Is there a gap in a chain of 4 species with biased exchange?

Each site of an infinite chain has the states |0⟩, |1⟩, |2⟩, |3⟩, and H = Σhᵢ, where hᵢ acts on 2 consecutive sites as P₁ + P₂ + P₃ + P₄ + P₅, with orthogonal projectors on
P₁: |01⟩ − 2|10⟩
P₂: |02⟩ − 4|20⟩
P₃: 2|03⟩ − 3|30⟩
P₄: |12⟩ − 3|21⟩
P₅: |13⟩ − 2|31⟩
Bound Δ, the infimum of the positive spectrum over all finite defects and domain walls between zero-energy states.

All bounds are rounded outwards (lower ones down, upper ones up). The factor after “at least” comes from the printed bounds, and is rounded down.

The moves conserve the counts N(1), N(2) and N(3). Up to period 3, the repeating patterns on which no term acts are 0, 1, 2, 3, 23, 223 and 233.

Upper bounds. H maps a finite defect in such patterns only to other shapes and positions of it, and any positive level among these is at least Δ (z is the Bloch phase per step, tried at ±1). A search of hundreds of defects for low levels gave these examples:
- …000 2 000… only hops, in steps of 1. On it 17H = 17 − 4z − 4z⁻¹. At z = 1 this is 9/17.
- …000 1 000… only hops, in steps of 1. On it 5H = 5 − 2z − 2z⁻¹. At z = 1 this is 1/5.
- …000 3 000… only hops, in steps of 1. On it 13H = 13 − 6z − 6z⁻¹. At z = 1 this is 1/13.

On 3 sites, h₁+h₂ splits the strings on which it acts into connected classes. Those with the lowest nonzero levels are:
001 010 100 (and 3 more with this spectrum): [[1,−2,0], [−2,5,−2], [0,−2,4]]/5, eigenvalues 0, 3/5, 7/5
003 030 300 (and 1 more with this spectrum): [[4,−6,0], [−6,13,−6], [0,−6,9]]/13, eigenvalues 0, 7/13, 19/13
013 031 103 130 301 310: [[26,−26,−26,0,0,0], [−26,72,0,0,−30,0], [−26,0,72,−30,0,0], [0,0,−30,58,0,−26], [0,−30,0,0,58,−26], [0,0,0,−26,−26,104]]/65, characteristic polynomial x(x − 2)(325x² − 650x + 252)², eigenvalues 0, (65 − √949)/65 (×2), (65 + √949)/65 (×2), 2
023 203 230: [[13,−52,0], [−52,276,−102], [0,−102,153]]/221, characteristic polynomial x(221x² − 442x + 157), eigenvalues 0, 0.462, 1.54
112 121 211 (and 1 more with this spectrum): [[1,−3,0], [−3,10,−3], [0,−3,9]]/10, eigenvalues 0, 7/10, 13/10
123 213 231: [[1,−3,0], [−3,11,−4], [0,−4,8]]/10, characteristic polynomial x(50x² − 100x + 41), eigenvalues 0, (10 − 3√2)/10, (10 + 3√2)/10
132 312 321: [[2,−4,0], [−4,9,−3], [0,−3,9]]/10, characteristic polynomial x(25x² − 50x + 23), eigenvalues 0, (5 − √2)/5, (5 + √2)/5

Lower bounds. Let εₘ be the least nonzero level of m consecutive terms with open ends. Terms more than 1 apart commute, so their products are ≥ 0, and ‖h‖ ≤ 1. Squaring the block and adding its translates, as Knabe did, then gives Δ ≥ (mεₘ − 1)/(m − 1), which no length below makes positive. Gosset and Mozgunov's weights j(m + 1 − j) on the terms give (35/32)(ε₅ − 1/7) at m = 5. A semidefinite program also finds a γ for which H² − γH splits into positive m-term pieces and positive distant products, so Δ ≥ γ.
m | largest matrix | εₘ ≥ | in the class of | Gosset–Mozgunov | unknowns in the program | γ | seconds
2 | 6 | 0.4618 | 023 | none | 5 | 0.0769230 | 0.05
3 | 12 | 0.2910 | 0233 | none | – | not run | 0.03
4 | 30 | 0.2155 | 02333 | 0.0184 | – | not run | 0.1
5 | 90 | 0.1749 | 023333 | 0.0350 | – | not run | 0.3

A short certificate, checked exactly, is M = {h₁,h₂} + ΣᵢΣ_P aᵢ(P) Pᵢ ≥ 0, where h = ΣP:
projector | a₁, a₂ | 1 − Σa
P₁, P₂ | 2/3, 10/39 | 1/13
P₃ | 6/13, 6/13 | 1/13
P₄ | 1/2, 11/26 | 1/13
P₅ | 1/3, 23/39 | 1/13
The anticommutators have total weight 1 at distance 1, as in H², and farther terms commute and have products ≥ 0. So the translates of M add up to at most H² − (1/13)H, and Δ ≥ 1/13. On the tightest classes of connected states on which a term acts, M is
001 010 100 (and 1 more with this spectrum): [[50,−178,156], [−178,642,−572], [156,−572,520]]/975, characteristic polynomial x(24375x² − 30300x + 224), eigenvalues 0, 0.00744, 1.24
003 030 300 (and 1 more with this spectrum): [[24,−60,36], [−60,150,−90], [36,−90,54]]/169, eigenvalues 0 (×2), 228/169
012 021 102 120 201 210: eigenvalues 0, 0.109, 0.198, 0.928, 0.984, …
013 031 103 130 301 310: eigenvalues 0, 0.0110, 0.0217, 1.43, 1.47, …
023 203 230: [[338,−1976,936], [−1976,11624,−5580], [936,−5580,2754]]/8619, eigenvalues 0, 0.00756, 1.70
032 302 320: [[1224,−2070,936], [−2070,3586,−1924], [936,−1924,2080]]/8619, eigenvalues 0, 0.108, 0.692
113 131 311 (and 1 more with this spectrum): [[115,−308,156], [−308,837,−442], [156,−442,260]]/975, characteristic polynomial x(24375x² − 30300x + 749), eigenvalues 0, 0.0252, 1.22
123 213 231: [[195,−819,468], [−819,3619,−2324], [468,−2324,1840]]/3900, characteristic polynomial x(48750x² − 70675x + 4592), eigenvalues 0, 0.0682, 1.38
132 312 321: [[260,−676,468], [−676,1829,−1431], [468,−1431,1485]]/3900, characteristic polynomial x(48750x² − 44675x + 2737), eigenvalues 0, 0.0660, 0.850

The certificate meets the last defect's level, so Δ = 1/13 exactly. The level ε₅ exceeds Δ by a factor of at least 2.2.